The Neumann gap of a polyomino of 15 squares

· · · A · · ·
· · · B C D ·
E F G H I J K
· L M N O · ·

With ∂ψ/∂n = 0 on the boundary of these 15 unit squares, the continuum −∇² has λ₁ = 0. Bound λ₂. Does the Payne–Weinberger bound for convex regions survive?

Bounds are rounded outwards (lower ones down, upper ones up). Widths come from the printed bounds.

Let m be the mean of ψ on a square. Over adjacent pairs, Σ(m − m′)² ≤ ∫|∇ψ|², and the variance within the squares is at most ∫|∇ψ|²/π². Adding the variances between and within them gives 1/λ₂ ≤ 1/a + 1/π², where a is the gap of the squares' graph Laplacian.

Dropping CI, DJ, FL, GM and IO leaves a tree. Join every pair of squares by its path. By Cauchy–Schwarz, 15/a is at most the largest total length of the paths through one link.

link | smaller side | sizes | each side's summed distances to it | total length
BH | ABCD | 4, 11 | 4, 20 | 4×11 + 11×4 + 4×20 = 168
HN | LMNO | 4, 11 | 4, 20 | 4×11 + 11×4 + 4×20 = 168
GH | EFG | 3, 12 | 3, 22 | 3×12 + 12×3 + 3×22 = 138
HI | IJK | 3, 12 | 3, 22 | 3×12 + 12×3 + 3×22 = 138
FG | EF | 2, 13 | 1, 34 | 2×13 + 13×1 + 2×34 = 107
IJ | JK | 2, 13 | 1, 34 | 2×13 + 13×1 + 2×34 = 107
BC | CD | 2, 13 | 1, 32 | 2×13 + 13×1 + 2×32 = 103
MN | LM | 2, 13 | 1, 32 | 2×13 + 13×1 + 2×32 = 103
EF | E | 1, 14 | 0, 47 | 14 + 47 = 61
JK | K | 1, 14 | 0, 47 | 14 + 47 = 61
CD | D | 1, 14 | 0, 45 | 14 + 45 = 59
LM | L | 1, 14 | 0, 45 | 14 + 45 = 59
AB | A | 1, 14 | 0, 34 | 14 + 34 = 48
NO | O | 1, 14 | 0, 34 | 14 + 34 = 48

So a ≥ 5/56 and λ₂ ≥ 0.0884. The full Laplacian has the diagonal (1, 3, 3, 2, 1, 3, 3, 4, 4, 3, 1, 2, 3, 3, 2). With 0.231 taken off it, the pivots are 0.769, 1.47, 2.09, 1.29, 0.769, 1.47, 2.09, 2.30, 2.20, 0.904, −0.337, 0.881, 0.389, 0.974, 0.177. Only K's is negative, so a > 0.231 and λ₂ ≥ 0.225. From above, try a bilinear ψ with these corner values:

  ·   ·   ·  −7  −7   ·   ·   ·
  ·   ·   ·  −6  −6 −10 −11   ·
 19  17  11   1  −5  −9 −12 −14
 19  16  11   4  −2  −7 −13 −14
  ·  14  11   5  −1  −3   ·   ·

Summed from A to O, ∫|∇ψ|² = (6 + 186 + 102 + 28 + 40 + 184 + 456 + 270 + 160 + 132 + 16 + 106 + 256 + 222 + 120)/6 = 1142/3, ∫ψ² = (1524 + 660 + 2076 + 3982 + 11362 + 6898 + 1866 + 144 + 1270 + 3846 + 6328 + 6136 + 2290 + 192 + 438)/36 = 12253/9 and ∫ψ = −1. Without its mean, ψ gives λ₂ ≤ 0.280. On triangles of diameter h, Crouzeix–Raviart elements with Liu's correction, and conforming linear ones, give these lower and upper bounds:

h | edges | lower | upper | width/upper | time
1 | 101 | 0.242 | 0.280 | 14% | 6 ms
1/2 | 382 | 0.253 | 0.268 | 5.6% | 10 ms
1/4 | 1484 | 0.2575 | 0.2630 | 2.1% | 20 ms
1/8 | 5848 | 0.2591 | 0.2613 | 0.84% | 0.2 s (also bounding λ₃ to λ₆)

The farthest corners are 7 apart across and 1 in height. For a convex region, Payne and Weinberger would give λ₂ ≥ π²/50 = 0.197. Here it happens to hold, since λ₂ ≥ 0.2591.